Local energies for the spin-1/2 XXZ model on two fused pentagons

The bonds ⟨ij⟩ are 1–2, 1–5, 1–8, 2–3, 3–4, 4–5, 5–6, 6–7, 7–8. H = Σ J [Δ SᵢᶻSⱼᶻ − SᵢˣSⱼˣ − SᵢʸSⱼʸ], in the sector whose total Sᶻ is N below its maximum. Enclose the lowest eigenvalue E₀ for
  (a) N = 4; J = 4; Δ = 2
  (b) N = 4; J = 4; Δ = −2

Bounds are rounded outwards (lower ones down, upper ones up). Percentages come from the rounded numbers as printed.

(a) No off-diagonal element is positive, so by Perron–Frobenius some ground state is nonnegative and has every symmetry. Up to the site permutations (1 5)(2 4)(6 8) and (2 8)(3 7)(4 6), and flipping all spins, the amplitudes (with their weights) are ψ₁ on ↓↓↓↓↑↑↑↑ (4), ψ₂ on ↓↓↓↑↓↑↑↑ (8), ψ₃ on ↓↓↓↑↑↓↑↑ (8), ψ₄ on ↓↓↓↑↑↑↓↑ (8), ψ₅ on ↓↓↓↑↑↑↑↓ (4), ψ₆ on ↓↓↑↓↓↑↑↑ (4), ψ₇ on ↓↓↑↓↑↓↑↑ (8), ψ₈ on ↓↓↑↓↑↑↓↑ (4), ψ₉ on ↓↓↑↑↓↓↑↑ (4), ψ₁₀ on ↓↓↑↑↓↑↓↑ (8), ψ₁₁ on ↓↓↑↑↓↑↑↓ (4), ψ₁₂ on ↓↑↓↓↑↓↑↑ (4), ψ₁₃ on ↓↑↓↑↓↑↓↑ (2). The weight w counts the configurations that share an amplitude. H is symmetric for the squared norm Σ wψ², and ⟨H⟩ = Σ wψ(Hψ)/Σ wψ². On the amplitudes, H acts as
  (Hψ)₁ = 4ψ₁ − 4ψ₂
  (Hψ)₂ = −2ψ₁ + 2ψ₂ − 2ψ₃ − 2ψ₆ − 2ψ₁₂
  (Hψ)₃ = −2ψ₂ − 4ψ₃ − 2ψ₄ − 2ψ₇ − 2ψ₁₀
  (Hψ)₄ = −2ψ₃ − 2ψ₄ − 2ψ₅ − 2ψ₇ − 2ψ₈ − 2ψ₁₁
  (Hψ)₅ = −4ψ₄ + 6ψ₅ − 2ψ₁₂
  (Hψ)₆ = −4ψ₂ + 2ψ₆ − 4ψ₇
  (Hψ)₇ = −2ψ₃ − 2ψ₄ − 2ψ₆ − 10ψ₇ − 2ψ₈ − 2ψ₉ − 2ψ₁₂ − 2ψ₁₃
  (Hψ)₈ = −4ψ₄ − 4ψ₇ − 12ψ₈ − 4ψ₁₀
  (Hψ)₉ = −4ψ₇ + 2ψ₉ − 4ψ₁₀
  (Hψ)₁₀ = −2ψ₃ − 2ψ₈ − 2ψ₉ − 6ψ₁₀ − 2ψ₁₁ − 2ψ₁₂ − 2ψ₁₃
  (Hψ)₁₁ = −4ψ₄ − 4ψ₁₀ + 2ψ₁₁
  (Hψ)₁₂ = −4ψ₂ − 2ψ₅ − 4ψ₇ − 4ψ₁₀ − 10ψ₁₂
  (Hψ)₁₃ = −8ψ₇ − 8ψ₁₀ − 14ψ₁₃
The row sums are 0, −6, −12, −12, 0, −6, −24, −24, −6, −18, −6, −24, −30, so E₀ ≥ −30 (Gershgorin).

For any positive ψ, the lowest level is a weighted average of the entry-by-entry ratios Hψ/ψ, as the overlap of ψ with that nonnegative ground state shows. So the least ratio is a lower bound (Barta), while ⟨H⟩ is an upper bound. ψ = (1, 1, 1, 1, 1, 1, 3, 3, 1, 2, 1, 3, 6) gives Hψ = (0, −10, −18, −20, −4, −14, −62, −60, −18, −42, −10, −56, −124), with ratios of about 0, −10, −18, −20, −4, −14, −20.67, −20, −18, −21, −10, −18.67, −20.67. The least gives E₀ ≥ −21, and ⟨H⟩ = (−80 − 144 − 160 − 16 − 56 − 1488 − 720 − 72 − 672 − 40 − 672 − 1488)/(4 + 8 + 8 + 8 + 4 + 4 + 72 + 36 + 4 + 32 + 4 + 36 + 72) = −1402/73 ≤ −19.2054.

ψ = (1, 2, 3, 3, 1, 2, 9, 9, 3, 6, 2, 7, 19) gives Hψ = (−4, −22, −52, −54, −20, −40, −182, −180, −54, −122, −32, −140, −386), with ratios of about −4, −11, −17.33, −18, −20, −20, −20.22, −20, −18, −20.33, −16, −20, −20.32. The least gives E₀ ≥ −61/3 ≥ −20.3334, and ⟨H⟩ = (−16 − 352 − 1248 − 1296 − 80 − 320 − 13104 − 6480 − 648 − 5856 − 256 − 3920 − 14668)/(4 + 32 + 72 + 72 + 4 + 16 + 648 + 324 + 36 + 288 + 16 + 196 + 722) ≤ −19.8534.

Hence −20.3334 ≤ E₀ ≤ −19.8534, a gap of 8.2% of the trial energy's depth below the best unsymmetrized configuration (at −14). Numerically (uncertified) E₀ ≈ −19.9766, so the lower bound has 74% of the slack.

(b) Now
  (Hψ)₁ = −8ψ₁ − 4ψ₂
  (Hψ)₂ = −2ψ₁ − 2ψ₂ − 2ψ₃ − 2ψ₆ − 2ψ₁₂
  (Hψ)₃ = −2ψ₂ − 2ψ₄ − 2ψ₇ − 2ψ₁₀
  (Hψ)₄ = −2ψ₃ + 2ψ₄ − 2ψ₅ − 2ψ₇ − 2ψ₈ − 2ψ₁₁
  (Hψ)₅ = −4ψ₄ − 6ψ₅ − 2ψ₁₂
  (Hψ)₆ = −4ψ₂ − 2ψ₆ − 4ψ₇
  (Hψ)₇ = −2ψ₃ − 2ψ₄ − 2ψ₆ + 10ψ₇ − 2ψ₈ − 2ψ₉ − 2ψ₁₂ − 2ψ₁₃
  (Hψ)₈ = −4ψ₄ − 4ψ₇ + 8ψ₈ − 4ψ₁₀
  (Hψ)₉ = −4ψ₇ − 2ψ₉ − 4ψ₁₀
  (Hψ)₁₀ = −2ψ₃ − 2ψ₈ − 2ψ₉ + 6ψ₁₀ − 2ψ₁₁ − 2ψ₁₂ − 2ψ₁₃
  (Hψ)₁₁ = −4ψ₄ − 4ψ₁₀ − 2ψ₁₁
  (Hψ)₁₂ = −4ψ₂ − 2ψ₅ − 4ψ₇ − 4ψ₁₀ + 10ψ₁₂
  (Hψ)₁₃ = −8ψ₇ − 8ψ₁₀ + 14ψ₁₃
The row sums are −12, −10, −8, −8, −12, −10, −4, −4, −10, −6, −10, −4, −2, so E₀ ≥ −12.

ψ = (4, 2, 1, 1, 2, 2, 1, 1, 1, 1, 1, 1, 1) gives Hψ = (−40, −20, −10, −10, −18, −16, −6, −4, −10, −6, −10, −10, −2), with ratios −10, −10, −10, −10, −9, −8, −6, −4, −10, −6, −10, −10, −2. The least gives E₀ ≥ −10, and ⟨H⟩ = (−640 − 320 − 80 − 80 − 144 − 128 − 48 − 16 − 40 − 48 − 40 − 40 − 4)/(64 + 32 + 8 + 8 + 16 + 16 + 8 + 4 + 4 + 8 + 4 + 4 + 2) = −814/89 ≤ −9.1460.

ψ = (20, 9, 4, 4, 7, 7, 3, 3, 4, 3, 4, 4, 3) gives Hψ = (−196, −88, −38, −34, −66, −62, −28, −16, −32, −26, −36, −34, −6), with ratios of about −9.8, −9.78, −9.5, −8.5, −9.43, −8.86, −9.33, −5.33, −8, −8.67, −9, −8.5, −2. The least gives E₀ ≥ −49/5 = −9.8, and ⟨H⟩ = (−15680 − 6336 − 1216 − 1088 − 1848 − 1736 − 672 − 192 − 512 − 624 − 576 − 544 − 36)/(1600 + 648 + 128 + 128 + 196 + 196 + 72 + 36 + 64 + 72 + 64 + 64 + 18) ≤ −9.4522.

Hence −9.8 ≤ E₀ ≤ −9.4522, a gap of 10% of the trial energy's depth below the best unsymmetrized configuration (at −6). Numerically E₀ ≈ −9.5948, so the lower bound has 59% of the slack.